Weighted clusters for the spin-1/2 Heisenberg model in a field on the square lattice, h = 2

Spins 1/2 sit on the infinite square lattice. Its 2D cell has one site (A), and A(1,0) is A shifted by (1,0) cells. Each cell's two bonds are equivalent, with J = 1: A–A(1,0), A–A(0,1).
H = Σ J Sᵢ·Sⱼ − h Σ Sᶻᵢ counts each bond once, with h = 2 and ħ = 1. Bound the ground-state energy per site, e.

Bounds are rounded outwards (lower ones down, upper ones up), and a tiny safety margin can shift even round values. Unless stated otherwise, gaps and percentages come from the printed numbers.

Let c be the mean of ⟨S·S⟩ over the bonds and m that of ⟨Sᶻ⟩ over the sites. Then e = 2c − 2m. Let each bond take the field 0.5 |J| from each end. One bond splits by its total Sᶻ, with levels −0.75, 0.25, −0.25, 0.75. Term by term, e ≥ −2 × 0.75 = −1.5000.

Any state bounds e from above. These repeat a unit along the given cell vectors, perhaps with commuting or disjoint gates on top, so that interval arithmetic can evaluate them on the infinite lattice.
optimized unit | repeated by | e ≤
two unentangled spins | (1,1) (1,−1) | −0.75 + 10⁻⁶
two spins with 4 commuting gates exp(−iθSᶻSᶻ), one a bond, in local axes | (1,1) (1,−1) | −0.8284
one 16-site cluster | (4,0) (0,4) | −0.8203
one 16-site cluster joined by three 4-site gates | (4,0) (0,4) | −0.8449

For Anderson's cluster bound, spread one cell's total couplings, 2 for c and −2 for m, over the matching terms in a cluster, to make an operator W. Averaged over its symmetry copies, ⟨W⟩ = e in the ground state, so e ≥ λ for its lowest eigenvalue λ. The weights can be tuned, and other terms added with weights that cancel over equivalent places, since neither changes that average. These are six of 37 clusters tried with tuned weights, each the best trade-off of bound and simplicity in its size range, except IV, picked as a weaker contrast:
I, A with its four neighbours: A, A(1,0), A(−1,0), A(0,1), A(0,−1)
II, A with its four neighbours and two further sites: A, A(−1,0), A(1,0), A(0,1), A(0,−1), A(−1,1), A(−1,−1)
III, a bond with its six neighbours: A, A(1,0), A(−1,0), A(2,0), A(0,1), A(0,−1), A(1,1), A(1,−1)
IV, A with its four neighbours and four further sites: A, A(1,0), A(−1,0), A(0,1), A(0,−1), A(2,0), A(−2,0), A(0,2), A(0,−2)
V, a square with its eight neighbours: A, A(1,0), A(1,1), A(0,1), A(−1,0), A(0,−1), A(2,0), A(1,−1), A(−1,1), A(0,2), A(2,1), A(1,2)
VI, a square with its eight neighbours and two further sites: A, A(1,0), A(1,1), A(0,1), A(−1,0), A(1,2), A(−1,1), A(0,2), A(0,−1), A(2,1), A(2,0), A(1,−1), A(−1,−1), A(2,2)

The table has certified lower bounds on e, with the number of free weights in brackets. The gap is from a row's best bound to the best trial state's energy, relative to that energy's magnitude, 0.8449.
cluster | sites | bonds | equal weights | tuned weights | added pair terms | added three-site terms | gap | seconds
I | 5 | 4 | −1.3501 | −0.9419 (1) | none free | none free | 11% | 0.2
II | 7 | 8 | −1.0273 | −0.9253 (8) | −0.9111 (26) | −0.8968 (81) | 6.1% | 0.6
III | 8 | 9 | −1.0459 | −0.9080 (5) | −0.8917 (17) | −0.8869 (50) | 5.0% | 2
IV | 9 | 8 | −1.0382 | −0.9262 (3) | −0.9075 (7) | −0.9068 (15) | 7.3% | 1
V | 12 | 16 | −0.9401 | −0.8859 (3) | −0.8754 (13) | −0.8734 (63) | 3.4% | 10
VI | 14 | 20 | −0.9378 | −0.8808 (8) | −0.8703 (48) | not run | 3.0% | 31
On VI, tuned weights close 61% of the gap from −0.9378 and added pair terms 11%. The 8 sites of III beat the 9 of IV by 0.0199.

Number the sites of V from 1 to 12. Each row's terms share its weight evenly.
for | terms | equal weight | mean in a ground state of that W | tuned weight
c | 1–2, 1–4, 2–3, 3–4 | 0.5 | −0.295 | 1.01
c | 1–5, 1–6, 2–7, 2–8, 3–11, 3–12, 4–9, 4–10 | 1 | −0.333 | 0.91
c | 5–9, 6–8, 7–11, 10–12 | 0.5 | −0.251 | 0.08
m | 1, 2, 3, 4 | −2/3 | 0.057 | −1.49
m | 5, 6, 7, 8, 9, 10, 11, 12 | −4/3 | 0.222 | −0.51
Equal weights let m be 0.057 on site 1 but 0.222 on the equivalent site 5. Tuning gives these two terms the weights −0.37 and −0.064, and both means become 0.172 in a mixture of the tuned W's lowest states. For total Sᶻ = 1, 2, 3, 4, 5, W's lowest levels are −0.8666, −0.8858, −0.8859, −0.8622, −0.7713, and no other sector goes below the least of them. With these rounded weights, interval Cholesky factorization proves W ≥ −0.8860, so e ≥ −0.8860. The table's −0.8859 comes from a separate certificate, with the weights tuned to seven decimals.

That optimum still tells apart operators that the lattice makes equivalent. Added terms equalize the sets (a), (b) and (c) in turn, each the best of up to four tried, using five of the ten further free weights.
set | added terms | mean just before its turn | weight
(a) | SˣSˣ + SʸSʸ on 1–2, 1–4, 2–3, 3–4 | −0.237 | −0.054
(a) | SˣSˣ + SʸSʸ on 1–5, 1–6, 2–7, 2–8, 3–11, 3–12, 4–9, 4–10 | −0.245 | 0.399
(a) | SˣSˣ + SʸSʸ on 5–9, 6–8, 7–11, 10–12 | −0.252 | −0.345
(b) | SˣSˣ + SʸSʸ on 1–3, 2–4 | 0.190 | −0.105
(b) | SˣSˣ + SʸSʸ on 1–8, 1–9, 2–6, 2–11, 3–7, 3–10, 4–5, 4–12 | 0.185 | −0.082
(b) | SˣSˣ + SʸSʸ on 5–6, 7–8, 9–10, 11–12 | 0.218 | 0.187
(c) | SˣSˣ + SʸSʸ on 1–11, 1–12, 2–9, 2–10, 3–5, 3–6, 4–7, 4–8 | −0.182 | 0.088
(c) | SˣSˣ + SʸSʸ on 5–8, 5–10, 6–7, 6–9, 7–12, 8–11, 9–12, 10–11 | −0.209 | −0.088
The five earlier weights are now 1.012, 0.762, 0.226, −1.565, −0.435. With this rounding, W ≥ −0.8756, so e ≥ −0.8756, a gain of 0.0104. With unrounded weights, the three steps bring 65%, 25% and 10% of the gain. The table's −0.8754 comes from a separate certificate, with all 13 free weights tuned to seven decimals.

The best lower bound is the table's entry for VI with added pair terms, whose certificate isn't printed. So −0.8703 ≤ e ≤ −0.8449, which is 0.0949 to 0.1203 below the unentangled state's −0.75. Diagonalizing 16 sites with periods (4,0) (0,4) gives an uncertified −0.8648.
uncertified mean | optimum of cluster VI | best trial state | difference × coefficient in e
c | −0.2422 | −0.2286 | 0.0272
m | 0.1930 | 0.1938 | −0.0016
The last column adds up to 0.0256, which differs from cluster VI's gap of 0.0254 owing to rounding.

Retuning cluster V, without added terms, at other values of h gives these bounds, beside its uncertified means:
h | e ≥ | c | m
0.5 | −0.7283 | −0.36 | 0.03
1 | −0.7575 | −0.34 | 0.08
1.5 | −0.8069 | −0.31 | 0.13
2.5 | −0.9928 | −0.18 | 0.25
3 | −1.1269 | −0.09 | 0.31
4 | −1.5001 | 0.15 | 0.45
Used as a trial state at another h, the original ground state has energy e + (−m)(h − 2), which can't be below that row's bound. Since e ≤ −0.8449, h = 3 gives m ≤ (−1.1269 + 0.8449)/(−1) ≤ 0.282 and h = 1 gives m ≥ (−0.7575 + 0.8449)/1 ≥ 0.087.